Two-dimensional H at the tip of a wedge, odd in x: a lower bound from the local energy, built term by term

An electron moves in the xz plane at distance r from a nucleus of charge 1 fixed at the origin. A hard wall confines it to z ≥ −0.9r. E is the lowest level that is odd in x. In atomic units
  H = −∇²/2 + V, with V = −1/r.
A large variational calculation gives E ≈ −0.179792 (computed), and the continuum for this symmetry starts at 0. The task is to prove a lower bound without a basis set.

The configurations are |z| ≤ r with z ≥ −0.9r. The lowest state is unique and has no nodes beyond those that its symmetry forces, so it is χ times a function of r and z, where χ = x. As ∇²χ = 0, ∇²(χf) = χΔf, where Δf = ∇²f + 2∇χ·∇f/χ. Then
  |∇r|² = 1, |∇z|² = 1, ∇r·∇z = z/r, Δr = 3/r, Δz = 0.

The local energy of φ = χ exp(−S) is
  W = Hφ/φ = V + ΔS/2 − |∇S|²/2.
For any state ψ of this form, integration by parts gives ⟨ψ|H − W|ψ⟩ = ∫|∇ψ − ψ∇φ/φ|²/2 ≥ 0, so E ≥ inf W (Barta's inequality). Here S must be finite inside the region. It may have cusps, but no kink across a line, which would add a delta function to W. W is concave in the coefficients of S, so optimizing them is a convex problem with one constraint for each configuration, and only a few constraints are active. Adding a multiple of f to S changes W at the rate Δf/2 − ∇S·∇f. It can raise the best bound by at most its coefficient times the sum of these rates, weighted by the active constraints' Lagrange multipliers. Limits are for ε → 0⁺. Where W diverges, the constraint is that its leading coefficient is not negative, and the rates are those of that coefficient. The rates use the printed coefficients. Multipliers and optimized values are only computed. The multipliers add up to 1, apart from those where W diverges, and negligible ones are left out. “Proved” means that W ≥ the bound, with its denominators cleared, was verified rigorously for all configurations by Bernstein subdivision. Proved bounds are rounded down, and the gaps and their percentages come from the bounds and E as printed.

Start with S = αr + β ln(r) + γ ln(0.9r + z), for which
  W = β/r² + (3α − 2)/(2r) + 27γ/(20r(0.9r + z)) − (100γ² + 181γ)/(200(0.9r + z)²) − 9γz/(10r(0.9r + z)²) − (β/r + α + 0.9γ/(0.9r + z))²/2 − γz(β/r + α + 0.9γ/(0.9r + z))/(r(0.9r + z)).
With γ = −0.08, β = 0.06 and α = 0.66, E ≥ −0.218 is proved, which leaves a gap of 0.038 to the computed E.
At the optimum, the active constraints are:
  (1) r = 2.1, z = −1.2 (at 125° to +z): multiplier 0.76
  (2) r = 3.5, z = −2 (at 125° to +z): multiplier 0.24
  (3) r = ε, z = −0.6ε (at the origin, at 127° to +z): ε²W → −β²/2 − βγ − 73γ²/18 + β + 4γ/9, multiplier 0.084

Each new term comes from a scan of simple ones, with constants sized from the variational wave function. Every candidate in turn is added, with all the coefficients roughly optimized, and one is picked by how much of the gap it closes, with a penalty for a long Δf. The other candidates shown are sampled afterwards, favouring those that gain, but leaving out any that beat it or nearly tie. Pairs of the candidates shown are tried too, though some may be skipped. A pair is kept only if it looks clearly better than those tried that include the term picked and have no tiny coefficient. The search also tries dropping a term that it added earlier, or changing any constant in it. These tries are reported only when they are adopted.

Round 1. About 50 candidates are tried for a term δf, including these:
  f = z/(1 + r), Δf = 2z/(1 + r)³ − 5z/(r(1 + r)²).
  f = ln(r + z), Δf = 1/(r(r + z)).
  f = 1/(5 + r + z), Δf = −3/(r(5 + r + z)²) + 4/(5 + r + z)³ + 4z/(r(5 + r + z)³).
  f = z/r, Δf = −3z/r³.
  f = z³/r², Δf = 6z/r² − 12z³/r⁴.
  f = r² − z², Δf = 6. It makes εW → −40δ² at r = 1/ε, z = 1/ε − 10, so δ = 0.
With all the coefficients optimized again:
  f | rates at (1), (2), (3) | weighted sum | best δ | bound
  z/(1 + r) | 0.17, 0.077, 0 | 0.15 | 0.036 | −0.212
  ln(r + z) | 0.042, −0.060, 1.7 | 0.16 | 0.82 | −0.183
  1/(5 + r + z) | −0.011, −0.0015, 0 | −0.0087 | −0.84 | −0.212
  z/r | 0.23, 0.083, 1.1 | 0.29 | 0.056 | −0.207
  z³/r² | −0.085, −0.0020, 0 | −0.065 | no gain (meaning under about 1% of what is left to gain)
Keep ln(r + z), so that S = αr + β ln(r) + γ ln(0.9r + z) + δ ln(r + z).
With δ = 0.82, γ = −1, β = 0.028 and α = 0.605, E ≥ −0.1831 is proved, which leaves a gap of 0.0033.
At the optimum, the active constraints are:
  (1) r = 1.99, z = −0.28 (at 98° to +z): multiplier 0.717
  (2) r = 1/ε, z = 1/ε (far away, along +z): W → −α²/2, multiplier 0.28
  (3) r = 0.49, z = −0.07 (at 98° to +z): multiplier 0.003
  (4) r = 10, z = ε − 9 (at the wall, at 154° to +z): ε²W → −0.095γ² − 0.095γ, multiplier 0.2

Round 2. About 50 candidates are tried for a term ηf, including these:
  f = 1/(10 + r + z), Δf = −3/(r(10 + r + z)²) + 4/(10 + r + z)³ + 4z/(r(10 + r + z)³).
  f = z²/(5 + r²), Δf = 2/(5 + r²) − 16z²/(5 + r²)² + 8r²z²/(5 + r²)³.
  f = z/(1 + r).
  f = z³/(1 + r)³, Δf = 6z/(1 + r)³ − 27z³/(r(1 + r)⁴) + 12z³/(1 + r)⁵.
  f = z/(3 + r)², Δf = 6z/(3 + r)⁴ − 10z/(r(3 + r)³).
  f = ln(2r + z), Δf = (7r + 2z)/(r(2r + z)²).
  f = ln(2r − z), Δf = (7r − 2z)/(r(2r − z)²).
With all the coefficients optimized again:
  f | rates at (1), (2), (3), (4) | weighted sum | best η | bound
  1/(10 + r + z) | −0.0024, 0, −0.031, 0 | −0.0018 | −0.48 | −0.1829
  z²/(5 + r²) | 0.092, 0, 0.17, 0 | 0.066 | 0.0033 | −0.1828
  z/(1 + r) | 0.097, 0, 0.65, 0 | 0.071 | 0.011 | −0.1824
  z³/(1 + r)³ | −0.028, 0, −0.058, 0 | −0.020 | −0.012 | −0.1828
  z/(3 + r)² | 0.012, 0, 0.078, 0 | 0.0088 | 0.11 | −0.1824
  ln(2r + z) | 0.028, 0, 4.3, 0 | 0.033 | 0.085 | −0.1807
  ln(2r − z) | −0.11, 0, 2.0, 0 | −0.073 | −0.010 | −0.1823
Keep ln(2r + z), so that S = αr + β ln(r) + γ ln(0.9r + z) + δ ln(r + z) + η ln(2r + z).
With η = 0.085, δ = 0.76, γ = −1, β = −0.0084 and α = 0.6011, E ≥ −0.18071 is proved, which leaves a gap of 0.00092.
At the optimum, the active constraints are:
  (1) r = 3, z = −1.3 (at 116° to +z): multiplier 0.38
  (2) r = 2.16, z = 2.16 (along +z): multiplier 0.31
  (3) r = 1/ε, z = 1/ε (far away, along +z): W → −α²/2, multiplier 0.19
  (4) r = 1.5, z = −0.66 (at 116° to +z): multiplier 0.09
  (5) r = 0.8, z = 0.8 (along +z): multiplier 0.03
  (6) r = 10, z = ε − 9 (at the wall, at 154° to +z): ε²W → −0.095γ² − 0.095γ, multiplier 0.15
Constraint (2) lies on z = r, where
  W = (76β + 16γ + 19δ + 38η)/(76r²) + (3α − 2)/(2r) − (β/r + γ/r + δ/r + η/r + α)²/2.

Round 3. About 50 candidates are tried for a term ζf, including these:
  f = z/r.
  f = r/(r + z), Δf = (2r + z)/(r(r + z)²).
  f = 1/(3 + r − z), Δf = −3/(r(3 + r − z)²) + 4/(3 + r − z)³ − 4z/(r(3 + r − z)³).
  f = 1/(1 + r − z), Δf = −3/(r(1 + r − z)²) + 4/(1 + r − z)³ − 4z/(r(1 + r − z)³).
  f = ln(2 + r + z), Δf = 3/(r(2 + r + z)) − 2/(2 + r + z)² − 2z/(r(2 + r + z)²).
With all the coefficients optimized again:
  f | rates at (1), (2), (3), (4), (5), (6) | weighted sum | best ζ | bound
  z/r | 0.14, −0.32, 0, 0.57, −2.3, 0 | −0.064 | −0.016 | −0.18024
  r/(r + z) | 0.061, 0.080, 0, 0.23, 0.59, 0 | 0.086 | 0.012 | −0.17995
  1/(3 + r − z) | 0.016, −0.077, 0, 0.025, −0.21, 0 | −0.022 | no gain
  1/(1 + r − z) | 0.037, −0.69, 0, 0.10, −1.9, 0 | −0.25 | −0.00063 | −0.18064
  ln(2 + r + z) | 0.065, −0.11, 0, 0.33, 0.15, 0 | 0.025 | no gain
Keep r/(r + z), so that S = αr + β ln(r) + γ ln(0.9r + z) + δ ln(r + z) + η ln(2r + z) + ζr/(r + z).
With ζ = 0.012, η = 0.055, δ = 0.7622, γ = −0.98228, β = −0.0018 and α = 0.5999, E ≥ −0.179953 is proved, which leaves a gap of 0.00016.
At the optimum, the active constraints are:
  (1) r = 4.5, z = −1.5 (at 109° to +z): multiplier 0.51
  (2) r = 2.1, z = −0.67 (at 109° to +z): multiplier 0.31
  (3) r = 3.8, z = 3.8 (along +z): multiplier 0.08
  (4) r = 0.8, z = 0.8 (along +z): multiplier 0.05
  (5) r = 2.2, z = 2.2 (along +z): multiplier 0.03
  (6) r = 5.9, z = −5 (at 148° to +z): multiplier 0.02

Round 4. About 50 candidates are tried for a term κf, including these:
  f = ln(1 + z²), Δf = 2/(1 + z²) − 4z²/(1 + z²)².
  f = ln(2r − z).
  f = z²/(5 + r²).
  f = z³/r².
  f = z/r.
With all the coefficients optimized again:
  f | rates at (1), (2), (3), (4), (5), (6) | weighted sum | best κ | bound
  ln(1 + z²) | −0.40, −0.11, −0.33, −0.25, −0.51, −0.48 | −0.30 | no gain
  ln(2r − z) | −0.10, −0.14, 0.027, 3.4, 0.28, −0.12 | 0.084 | 0.0020 | −0.179892
  z²/(5 + r²) | 0.0046, 0.028, −0.20, −0.073, −0.32, −0.23 | −0.023 | no gain
  z³/r² | −0.11, −0.27, −1.3, −4.1, −1.9, 2.0 | −0.47 | −0.000058 | −0.179935
  z/r | 0.050, 0.22, −0.10, −2.3, −0.31, 0.15 | −0.036 | −0.0046 | −0.179866
Keep z/r, so that S = αr + β ln(r) + γ ln(0.9r + z) + δ ln(r + z) + η ln(2r + z) + ζr/(r + z) + κz/r.
With κ = −0.0046, ζ = 0.009, η = 0.083, δ = 0.76, γ = −0.9919, β = −0.01837 and α = 0.59978, E ≥ −0.179869 is proved, which leaves a gap of 0.000077.

So far, S = 0.59978r − 0.01837 ln(r) − 0.9919 ln(0.9r + z) + 0.76 ln(r + z) + 0.083 ln(2r + z) + 0.009r/(r + z) − 0.0046z/r
gives E ≥ −0.179869. The gap is 0.20% of the first one, and 0.043% of the binding energy. Optimized, all the terms give −0.179866, and leaving out one that was added earlier would give:
  without ln(r + z): −0.1902
  without ln(2r + z): −0.18025
  without r/(r + z): −0.18024

The search went further. Those steps are left out, as each gained little or was not proved, but they did lead to a better bound. The best one proved is E ≥ −0.179858, which leaves a gap of 0.000066, and comes from
  S = 0.59976r − 0.01977 ln(r) − 0.991458 ln(0.9r + z) + 0.7589 ln(r + z) + 0.085 ln(2r + z) + 0.009r/(r + z) − 0.005z/r + 0.0001z⁴/r⁴.